Gap of a frustration-free condensate with 5 modes

N bosons with annihilators a, b, c, d, e have the Hamiltonian H/N, where H = B₁†B₁ + B₂†B₂ + 2B₃†B₃ + B₄†B₄ + 2B₅†B₅ + B₆†B₆ + 2B₇†B₇ + B₈†B₈ and
B₁ = ab − 2b²
B₂ = ac − 2bc
B₃ = ad − 2bd
B₄ = ad − c²
B₅ = ae − 2be
B₆ = ae − cd
B₇ = 2bd − c²
B₈ = ce − d²
Bound the least nonzero level Δ as N → ∞.

All bounds are rounded outwards (lower ones down, upper ones up). The percentage width comes from the printed bounds.

H is a sum of positive terms hᵢⱼ, one for each pair of particles. On monomials in the creation operators it acts by differentiation, and is an integer matrix. It conserves n(c) + 2n(d) + 3n(e). Two particles: H = [[1,−4], [−2,8]] on ab,b²; H = [[1,−2], [−2,4]] on ac,bc; H = [[3,−4,−2], [−4,16,−8], [−1,−4,6]] on ad,bd,c²; H = [[3,−4,−1], [−4,8,0], [−1,0,1]] on ae,be,cd; H = [[1,−2], [−1,2]] on ce,d²; and H = 0 on any other pair. So a pair term has norm at most 19.153.

Upper bounds. A condensate φ on which every B vanishes has zero energy. Move one boson to an eigenvector of the weighted sum of ∇B∇Bᵀ/|φ|². That state is an eigenstate of H/N up to an error of order 1/√N, so each nonzero eigenvalue x is at least Δ. A search for condensates with low x gave these examples. By amplitudes a:b:c:d:e,
1:0:0:0:0 has [[0,0,0,0,0], [0,1,0,0,0], [0,0,1,0,0], [0,0,0,3,0], [0,0,0,0,3]], x(x − 1)²(x − 3)² = 0, so Δ ≤ 1.
0:0:0:0:1 has [[3,−4,0,0,0], [−4,8,0,0,0], [0,0,1,0,0], [0,0,0,0,0], [0,0,0,0,0]], x²(x − 1)(x² − 11x + 8) = 0, so Δ ≤ (11 − √89)/2 ≤ 0.7831.
2:1:0:0:0 has [[1,−2,0,0,0], [−2,4,0,0,0], [0,0,0,0,0], [0,0,0,12,0], [0,0,0,0,4]]/5, x²(5x − 4)(x − 1)(5x − 12) = 0, so Δ ≤ 4/5.
8:4:4:2:1 has [[47,−84,−18,12,8], [−84,200,−64,64,0], [−18,−64,197,−188,−12], [12,64,−188,224,−48], [8,0,−12,−48,80]]/101, x²(1030301x³ − 7630348x² + 15895683x − 9314760) = 0, so Δ ≤ 1.006.
2:1:2:2:2 has [[29,−42,−12,0,4], [−42,116,−32,16,0], [−12,−32,56,−28,0], [0,16,−28,32,−12], [4,0,0,−12,8]]/17, x²(4913x³ − 69649x² + 266016x − 257184) = 0, so Δ ≤ 1.482.
2:1:4:8:16 has [[977,−1314,−192,−48,32], [−1314,3140,−256,64,0], [−192,−256,512,−272,48], [−48,64,−272,284,−72], [32,0,48,−72,20]]/341, so Δ ≤ 1.032.

Lower bounds. H² sums products of pair terms that coincide (≥ 0), share one particle (T) or are disjoint (R ≥ 0). If T + tR ≥ κH for n particles and some fixed t, averaging over the n-subsets of N particles gives T + tR(n − 3)/(N − 3) ≥ κH(N − 2)/(n − 2). For large N the left side is at most H², so Δ ≥ κ/(n − 2). For n = 3, κ is the least generalized eigenvalue away from the zero mode. On the worst classes of connected states on which H acts:
a²b,ab²,b³: H = [[2,−4,0], [−4,10,−12], [0,−4,24]], T = [[2,−12,48], [−12,74,−300], [16,−100,408]], κ² − 18κ + 1 = 0, κ = 9 − 4√5
a²c,abc,b²c: H = [[2,−2,0], [−4,6,−8], [0,−4,16]], T = [[2,−6,16], [−12,42,−120], [16,−60,176]], κ² − 12κ + 3 = 0, κ = 6 − √33
a²d,abd,ac²,b²d,bc²: H = [[6,−4,−2,0,0], [−8,20,−8,−12,−2], [−2,−4,8,0,−4], [0,−6,0,40,−8], [0,−1,−4,−8,14]], T = [[18,−28,−10,48,16], [−56,198,−32,−532,46], [−10,−16,36,80,−60], [48,−266,80,1056,−252], [16,23,−60,−252,168]], 281κ⁴ − 11664κ³ + 116200κ² − 294688κ + 208183 = 0, κ = 1.238
a²e,abe,acd,b²e,bcd,c³: H = [[6,−4,−1,0,0,0], [−8,12,0,−12,−1,0], [−2,0,5,0,−6,−6], [0,−6,0,24,0,0], [0,−1,−6,0,21,−24], [0,0,−1,0,−4,18]], T = [[18,−28,−7,48,10,6], [−56,134,10,−308,−29,24], [−14,10,35,0,−54,−36], [48,−154,0,416,2,0], [20,−29,−54,4,248,−396], [2,4,−6,0,−66,216]], 381κ⁵ − 16147κ⁴ + 227434κ³ − 1200026κ² + 1877909κ − 699019 = 0, κ = 0.5405
ade,bde,c²e,cd²: H = [[6,−8,−2,−2], [−8,24,−8,0], [−1,−4,8,−2], [−1,0,−2,4]], T = [[51,−120,26,−8], [−120,288,−72,24], [13,−36,26,−16], [−4,12,−16,12]], 17κ³ − 282κ² + 858κ − 162 = 0, κ = 0.2021
ae²,be²,cde,d³: H = [[6,−8,−1,0], [−8,16,0,0], [−2,0,2,−6], [0,0,−1,6]], T = [[50,−88,−4,6], [−88,160,4,0], [−8,8,7,−30], [2,0,−5,24]], κ³ − 15κ² + 51κ − 22 = 0, κ = 0.5034
ce²,d²e: H = [[2,−2], [−2,2]], T = [[2,−2], [−2,2]], κ = 1
So Δ ≥ 0.0557.
For n = 4, t = 1, κ is the least generalized eigenvalue away from the zero mode. On the worst classes of connected states on which H acts:
a³b,a²b²,ab³,b⁴: H = [[3,−4,0,0], [−6,12,−12,0], [0,−8,27,−24], [0,0,−6,48]], T + R = [[6,−24,48,0], [−36,156,−360,288], [48,−240,726,−1584], [0,48,−396,2016]], (κ − 18)(κ² − 45κ + 6) = 0, κ = (45 − √2001)/2
a³c,a²bc,ab²c,b³c: H = [[3,−2,0,0], [−6,8,−8,0], [0,−8,19,−18], [0,0,−6,36]], T + R = [[6,−12,16,0], [−36,92,−160,144], [48,−160,398,−852], [0,48,−284,1128]], 3κ³ − 139κ² + 1296κ − 652 = 0, κ = 0.5332
the 9 states connected to a³e: κ = 1.147
the 9 states connected to a²e²: κ = 1.586
ade²,bde²,c²e²,cd²e,d⁴: H = [[9,−12,−2,−2,0], [−12,32,−8,0,0], [−1,−4,10,−2,0], [−2,0,−4,5,−12], [0,0,0,−1,12]], T + R = [[152,−328,52,−16,24], [−328,736,−144,32,0], [26,−72,60,−22,24], [−16,32,−44,36,−168], [2,0,4,−14,120]], 14κ⁴ − 573κ³ + 6720κ² − 25204κ + 18472 = 0, κ = 0.9581
ae³,be³,cde²,d³e: H = [[9,−12,−1,0], [−12,24,0,0], [−3,0,3,−6], [0,0,−2,6]], T + R = [[150,−264,−8,6], [−264,480,8,0], [−24,24,16,−36], [6,0,−12,30]], κ³ − 27κ² + 140κ − 120 = 0, κ = 1.069
So Δ ≥ 0.0668.

Lower bounds on Δ as n grows. Knabe's version uses only the n-particle gap ε and the pair term's norm, and the other columns are κ/(n − 2):
n | largest matrix | gap ε of H ≥ | Knabe (ε − 19.153)/(n − 2) | t = 0 | t = 1 | t = 100 | seconds
3 | 6 | 2.332 | none | 0.0557 | 0.0557 | 0.0557 | 0.07
4 | 9 | 2.939 | none | 0.0557 | 0.0668 | 0.108 | 0.09
5 | 15 | 3.569 | none | 0.0557 | 0.0779 | 0.161 | 0.1
7 | 29 | 4.877 | none | 0.0557 | 0.100 | 0.264 | 0.2
10 | 66 | 6.92 | none | 0.0557 | 0.133 | 0.406 | 0.4
15 | 178 | 10.45 | none | 0.0557 | 0.188 | 0.604 | 2

So 0.604 ≤ Δ ≤ 0.7831, a width of 23% of the upper bound. A worst state (uncertified) at n = 15, t = 100 has mean composition 84:16:≈0:≈0:≈0%, against 0:0:0:0:100% for the best condensate above.